Ground-state bootstrap of a double well coupled to two harmonic modes

On the whole of ℝ³, with ħ = 1, H = ½(p_x² + p_y² + p_z²) + V and
  V = 0.5(x² − 1)² + y² + 3x²y² + 0.25(z − y)².
Bound the ground energy E₀ on both sides.

Bounds, including derived ones, are rounded outwards (lower ones down, upper ones up). Widths, growth factors and percentages come from the printed numbers, and keep two significant digits.

Expanded, V = 0.5x⁴ + 3x²y² − x² + 1.25y² − 0.5yz + 0.25z² + 0.5. The ground state is invariant under x → −x and (y, z) → (−y, −z). The partial derivatives of V are
  V_x = 2x³ + 6xy² − 2x
  V_y = 6x²y + 2.5y − 0.5z
  V_z = −0.5y + 0.5z
Stationarity, ⟨[H, O]⟩ = 0, gives
  O = xp_x: ⟨p_x²⟩ = 2⟨x⁴⟩ + 6⟨x²y²⟩ − 2⟨x²⟩
  O = yp_y: ⟨p_y²⟩ = 6⟨x²y²⟩ + 2.5⟨y²⟩ − 0.5⟨yz⟩
  O = zp_z: ⟨p_z²⟩ = −0.5⟨yz⟩ + 0.5⟨z²⟩
  O = yp_z − zp_y: −6⟨x²yz⟩ − 0.5⟨y²⟩ − 2⟨yz⟩ + 0.5⟨z²⟩ = 0
So E₀ = ⟨ε⟩, with ε = 1.5x⁴ + 9x²y² − 2x² + 2.5y² − yz + 0.5z² + 0.5.

Every state has ⟨O†O⟩ ≥ 0, and the ground state also has ⟨O†[H, O]⟩ ≥ 0, as O cannot lower its energy. For O = ∂_x + W, with a polynomial W, these are ⟨P⟩ ≥ 0 and ⟨N⟩ ≥ 0, where
  P = xV_x + W² − W_x, N = ½V_xx − 2WV_x + 0.5|∇W|², and likewise in the other variables.

From below:
  O = ∂_x + 0.4x: P₁ = 2x⁴ + 6x²y² − 1.84x² − 0.4
  O = ∂_y + 1.5y − 0.2z: P₂ = 6x²y² + 4.75y² − 1.1yz + 0.04z² − 1.5
  O = ∂_z − 0.2y + 0.6z: P₃ = 0.04y² − 0.74yz + 0.86z² − 0.6
  ε − 0.5P₁ − 0.5P₂ − 0.5P₃ = 0.5x⁴ + 3x²y² − 1.08x² + 0.105y² − 0.08yz + 0.05z² + 1.75
This equals 1.14 + 3x²y² + Σ vᵀGv, where the positive pivots of G's Gaussian elimination show that it is a sum of squares:
  v = (x², 1), G = [0.5, −0.54; −0.54, 0.61], pivots ≈ 0.50, 0.027
  v = (z, y), G = [0.05, −0.04; −0.04, 0.105], pivots ≈ 0.050, 0.073
Hence E₀ ≥ 1.14.

Give weight 1 to x and y and weight 2 to z and each momentum. Both conditions, for all O up to a total weight, and stationarity, for products of two such O, form a semidefinite program in the moments. Its least and greatest ⟨H⟩ bound E₀, and its duals are checked exactly. The width between the bounds is relative to the zero-point energy, E₀ − min V ≈ 2.05.

constraints | free moments | lower | upper | width | seconds
⟨V⟩ with position moments only | 7 | 0 | none | — | 0.09
weight 2, without ⟨O†[H, O]⟩ ≥ 0 | 7 | 1.23 | none | — | 0.1
weight 2 (10 operators) | 7 | 1.23 | 3.11 | 0.92 | 0.2
weight 3 (22 operators) | 20 | 2.040 | 2.16 | 0.059 | 0.2
weight 4 (49 operators) | 38 | 2.050910 | 2.0532 | 0.0011 | 0.7
weight 5 (91 operators) | 81 | 2.05095368 | 2.0509571 | 1.7×10⁻⁶ | 4
weight 6 (168 operators) | 131 | 2.05095395 | 2.05095397 | 9.8×10⁻⁹ | 34

Trial states give E₀ ≤ 2.095 (Hartree product) and E₀ ≤ 2.05095397 (24 oscillator states a variable). The bootstrap's upper bound passes the first at weight 4.

With constraints left out at weight 4, each bound's distance from the opposite end of the best interval, [2.05095395, 2.05095397], grows by the factor in brackets:

restriction | lower | upper
no product of two momenta | 2.05027 (×16) | 2.0546 (×1.6)
no O above weight 2 mixes variables | 2.005 (×1000) | 2.23 (×80)
⟨O†O⟩ only without momenta | 1.72 (×7500) | 2.16 (×49)
⟨O†O⟩ only to weight 3 | 2.0457 (×120) | 2.090 (×17)
no O of weight 4 acts on y | 2.0480 (×67) | 2.107 (×25)

The same constraints bound other means. The further columns are uncertified.

mean of | certified at weight 4 | a loose optimum at weight 2, without ⟨O†[H, O]⟩ ≥ 0 | Hartree product state
x² | [0.4276, 0.4309] | 1.10 | 0.42
y² | [0.24254, 0.24325] | 0.34 | 0.22
z² | [0.74792, 0.74818] | 0.78 | 0.71
x²y² | [0.08437, 0.08498] | 0 within 10⁻⁴ | 0.093
yz | [0.06393, 0.06430] | 0.11 | 0 within 10⁻⁴
x²z² | [0.3172, 0.3196] | not fixed | 0.29
x⁴ | [0.4859, 0.4888] | 1.22 | 0.45
p_x² | [0.6232, 0.6261] | 0.23 | 0.63

The covariance of x² and y² is in [−0.0205, −0.0187], so they are anticorrelated. A Gaussian with variances 0.39, 0.23 and 0.71 gives E₀ ≤ 2.1123, above the best upper bound by 3.0% of the zero-point energy. The harmonic approximation min V + ½Σω, with min V ≈ 0 and ω ≈ 0.68, 2, 2.92, gives 2.8, which is provably too high.